Casimir inequalities for a spin-(1, 1, 1, ½, ½) Heisenberg strip with five sites and two triangles per cell

Each cell n ∈ ℤ has spins aₙ, bₙ, cₙ, dₙ and fₙ of lengths 1, 1, 1, ½ and ½ (ħ = 1), and

H = Σₙ [aₙ·bₙ + bₙ·cₙ + aₙ·cₙ + aₙ·dₙ + cₙ·dₙ + bₙ·fₙ + fₙ·bₙ₊₁].

Bound the ground-state energy per cell, e, in exact rationals by adding angular momenta.

Bounds and percentage ranges are rounded outwards (lower ends down, upper ends up), but a fraction's decimal after ≈ is rounded to the nearest. The gap and percentages come from the printed bounds.

Averaged over n, let x = ⟨aₙ·bₙ + bₙ·cₙ⟩/2, y = ⟨aₙ·cₙ⟩, z = ⟨aₙ·dₙ + cₙ·dₙ⟩/2 and u = ⟨bₙ·fₙ + fₙ·bₙ₊₁⟩/2, so that e = 2x + y + 2z + 2u. A block here is two groups of spins, with one coupling inside each and one between them. The pairs in a group of total length A add up to [A(A + 1) − Σs(s + 1)]/2, and groups of lengths A ≥ B have a scalar product in [−B(A + 1), AB]. A block's lowest level, averaged over its images under the lattice's symmetries, is a linear inequality on the means, and a linear program combines these.

Single bonds give x ≥ −2, y ≥ −2, z ≥ −1 and u ≥ −1, so e ≥ −4 − 2 − 2 − 2 = −10.

Blocks of three spins:
- With a₁ + c₁ of length 0, 1 or 2, 2 b₁·(a₁ + c₁) + a₁·c₁ is at least 0 − 2 = −2, −4 − 1 = −5 or −6 + 1 = −5, so 4x + y ≥ −5 (the last optimum had −10).
- (a₁ + c₁ + d₁)² ≥ 3/4 (spin ½ or more) puts its three pairs' sum at or above (3/4 − 2×2 − 3/4)/2, so y + 2z ≥ −2 (was −4).
- With a₁ + c₁ of length 0, 1 or 2, 4 d₁·(a₁ + c₁) + a₁·c₁ is at least 0 − 2 = −2, −4 − 1 = −5 or −6 + 1 = −5, so y + 8z ≥ −5 (was −10).
- f₁·(b₁ + b₂) ≥ −½×(2 + 1), so u ≥ −3/4 (was −1).
Then e = (1/2)(4x + y) + (1/3)(y + 2z) + (1/6)(y + 8z) + 2u ≥ −5/2 − 2/3 − 5/6 − 3/2 = −11/2 = −5.5. An optimal point is x = −1, y = −1, z = −1/2, u = −3/4.

Blocks of four spins:
- With a₁ + c₁ of length 0, 1 or 2, (a₁ + c₁)·(b₁ + d₁) + a₁·c₁ is at least 0 − 2 = −2, −5/2 − 1 = −7/2 or −9/2 + 1 = −7/2, so 2x + y + 2z ≥ −7/2 (was −4).
Then e = (2x + y + 2z) + 2u ≥ −7/2 − 3/2 = −5. An optimal point is x = −11/8, y = 2/3, z = −17/24, u = −3/4. Such blocks of five or six gain nothing in x, y, z and u alone.

All two-group blocks of up to six among seven consecutive spins (ordered a₁, b₁, c₁, d₁, f₁, a₂, …), with 17 unknowns, stay at −5.

From above, take products of blocks in which two groups at full length are coupled to their least total spin. The projection theorem gives the moments, and a bond between blocks has their product. Periods of 1 and 2 cells were searched.
- Single spins, repeated every cell: point a₁, c₁, f₁ up and b₁, d₁ down. Then x = −1, y = 1, z = −1/2 and u = −1/2, so e ≤ −3.
- Pairs, repeated every cell: couple c₁ with d₁ to total spin ½, pointing up, so that ⟨c₁·d₁⟩ = −1, ⟨cᶻ₁⟩ = 2/3 and ⟨dᶻ₁⟩ = −1/6; point a₁, f₁ up and b₁ down. Then x = (−1 − 2/3)/2 = −5/6, y = 2/3, z = (−1 − 1/6)/2 = −7/12 and u = −1/2, so e ≤ −19/6 ≈ −3.1667.
- Up to five spins, repeated every cell: couple f₁ + a₂ + c₂ (spin 5/2) with b₂ + d₂ (spin 3/2) to total spin 1, pointing up, so that, for example, ⟨f₁·d₂⟩ = −7/20, ⟨a₂·b₂⟩ = −7/5, ⟨f₁·b₂⟩ = −7/10, ⟨fᶻ₁⟩ = 7/20, ⟨aᶻ₂⟩ = 7/10, ⟨bᶻ₂⟩ = −1/2 and ⟨dᶻ₂⟩ = −1/4. Then x = −7/5, y = 1, z = −7/10 and u = (−7/10 − 7/40)/2 = −7/16, so e ≤ −163/40 = −4.075.

Numerically, locally translation-invariant density matrices on 9 spins certify e ≥ −4.809 (2 s for the best cluster tried), and a matrix-product state of bond dimension 32 certifies e ≤ −4.685 (1 s). The gap between the rational bounds −5 and −163/40 is 0.925, about 20% of |e| ≈ 4.685. By the numerical bounds, the rational lower bound's own error is 20 to 35% of that gap.

The matrix-product state has x = −0.727, y = −1.000, z = −0.470 and u = −0.646 (uncertified). Its excess over −5, which includes its own error, is the sum of each inequality's slack times its multiplier:

inequality | slack | multiplier | product
2x + y + 2z ≥ −7/2 | 0.106 | 1 | 0.106
u ≥ −3/4 | 0.104 | 2 | 0.208

These products, from the rounded means, add up to 0.314.